Ground-state bootstrap of a Kerr oscillator with one- and two-photon driving

A bosonic mode a has, with no cut-off on the number of quanta,
  H = 0.25a†³a³ − 0.5a†²a² + 0.5(a† + a) + (a†² + a²).
Bound its lowest eigenvalue E₀ on both sides.

Bounds, including derived ones, are rounded outwards (lower ones down, upper ones up). Widths and growth factors come from the printed numbers.

Means are taken in a ground state, averaged over complex conjugation, so they are real. The equation of motion is
  [a, H] = 0.75a†²a³ − a†a² + 2a† + 0.5
For y(m, n) = ⟨a†ᵐaⁿ⟩, stationarity is the recursion
  0.75(m − n) y(m + 2, n + 2) + 0.25(m − n)(3m + 3n − 7) y(m + 1, n + 1) − 2n y(m + 1, n − 1) + 0.25(m − n)(m² + mn + n² − 5m − 5n + 4) y(m, n) + 2m y(m − 1, n + 1) − 0.5n y(m, n − 1) + 0.5m y(m − 1, n) − n(n − 1) y(m, n − 2) + m(m − 1) y(m − 2, n) = 0
Some of its first cases, as ⟨[O, H]⟩ = 0, are
  O = a: 0.75⟨a†²a³⟩ − ⟨a†a²⟩ + 2⟨a⟩ + 0.5 = 0
  O = a²: 1.5⟨a†²a⁴⟩ − 0.5⟨a†a³⟩ − ⟨a²⟩ + 4⟨a†a⟩ + ⟨a⟩ + 2 = 0
  O = a†a²: 0.75⟨a†³a⁴⟩ + 0.5⟨a†²a³⟩ − 2⟨a³⟩ + 3⟨a†a²⟩ − 0.5⟨a²⟩ + ⟨a†a⟩ + 2⟨a⟩ = 0
  O = a³: 2.25⟨a†²a⁵⟩ + 1.5⟨a†a⁴⟩ − 1.5⟨a³⟩ + 6⟨a†a²⟩ + 1.5⟨a²⟩ + 6⟨a⟩ = 0
No operator lowers the ground energy, so ⟨O†[H, O]⟩ ≥ 0:
  O = a: −0.75⟨a†³a³⟩ + ⟨a†²a²⟩ − 2⟨a²⟩ − 0.5⟨a⟩ ≥ 0
  O = a†: 0.75⟨a†³a³⟩ + 1.25⟨a†²a²⟩ + 2⟨a²⟩ − 2⟨a†a⟩ + 0.5⟨a⟩ ≥ 0
  O = a†a: −4⟨a²⟩ − 0.5⟨a⟩ ≥ 0
  O = a²: −1.5⟨a†⁴a⁴⟩ + 0.5⟨a†³a³⟩ − 4⟨a†a³⟩ + ⟨a†²a²⟩ − ⟨a†a²⟩ − 2⟨a²⟩ ≥ 0
  O = a†²: 1.5⟨a†⁴a⁴⟩ + 11.5⟨a†³a³⟩ + 4⟨a†a³⟩ + 14⟨a†²a²⟩ + ⟨a†a²⟩ + 10⟨a²⟩ − 7⟨a†a⟩ + 2⟨a⟩ − 2 ≥ 0

For a short certificate, H equals −5.6 + v†Gv, where the positive pivots of G's Gaussian elimination show that it is a sum of squares:
  v = (a†a², a², a†a, a, a†, 1), G = [0.25, −0.02017, 0.02017, −0.5635, 0.169, −0.0547; −0.02017, 0.2689, −0.169, 0.1227, 0, 1.205; 0.02017, −0.169, 0.1081, −0.09354, 0.00537, −0.7613; −0.5635, 0.1227, −0.09354, 1.2965, −0.374, 0.4704; 0.169, 0, 0.00537, −0.374, 0.118, 0.02423; −0.0547, 1.205, −0.7613, 0.4704, 0.02423, 5.482], pivots ≈ 0.25, 0.27, 0.0017, 0.0040, 8.6×10⁻⁴, 0.061
So E₀ ≥ −5.6.

By themselves, squares O†O with O above degree 3 add nothing, since their leading terms can't cancel. They count in the rows that impose both ⟨O†O⟩ ≥ 0 and ⟨O†[H, O]⟩ ≥ 0. The table has the least and greatest ⟨H⟩ that the constraints allow, for all O up to a degree, from exactly checked semidefinite duals. The width between them is relative to 0.773, the best upper bound's gain over the best coherent state, whose energy is about −4.288.

constraints | free moments | lower | upper | width | seconds
squares only | 15 | −5.173 | none | — | 0.01
both, degree 3 | 17 | −5.167 | −3.143 | 2.6 | 0.04
both, degree 4 | 22 | −5.090 | −4.803 | 0.37 | 0.06
both, degree 5 | 27 | −5.060642699 | −5.028 | 0.042 | 0.2
both, degree 6 | 32 | −5.060642697 | −5.042 | 0.024 | 0.4
both, degree 7 | 37 | −5.060642697 | −5.060642696 | 1.3×10⁻⁹ | 1

A trial state with 70 oscillator states gives E₀ ≤ −5.060642696. With constraints left out at degree 6, and a looser tolerance that alone can cost up to 8×10⁻⁹, each bound's distance from the opposite end of the best interval, [−5.060642697, −5.060642696], grows by the factor in brackets:

restriction | lower | upper
O above degree 3 only annihilates | −5.098 (×3.7×10⁷) | −4.368 (×37)
O above degree 3 has at most one creation operator | −5.0668 (×6.2×10⁶) | −4.948 (×6.0)
⟨O†[H, O]⟩ ≥ 0 only to degree 5, stationarity kept | −5.060642701 (×5.0) | −5.035 (×1.4)
⟨O†O⟩ only to degree 5 | −5.060642701 (×5.0) | −5.041 (×1.1)

With ⟨H⟩ at most the trial state's energy, the constraints bound other means, beside uncertified values.

mean of | certified at degree 6 | an optimum with squares only
a†a | [3.04888, 3.04889] | 3.08
a†²a² | [7.65032, 7.65033] | 7.82
a† + a | [−0.33172, −0.33171] | −0.32
a†² + a² | [−4.91772, −4.91771] | −4.96

The best coherent state, rounded to a = −0.1 + 1.6i, gives E₀ ≤ −4.258. On the Fock states |1⟩, |3⟩, |4⟩, |5⟩, |7⟩,
  H = [0, √6, 0, 0, 0; √6, −1.5, 1, 2√5, 0; 0, 1, 0, 0.5√5, 0; 0, 2√5, 0.5√5, 5, √42; 0, 0, 0, √42, 31.5],
and the vector (−0.49, 1, −0.09, −0.49, 0.09) gives E₀ ≤ −4.999. The ratio ⟨a†²a²⟩/⟨a†a⟩² is in [0.8229, 0.8230], so the number distribution is narrower than Poisson's.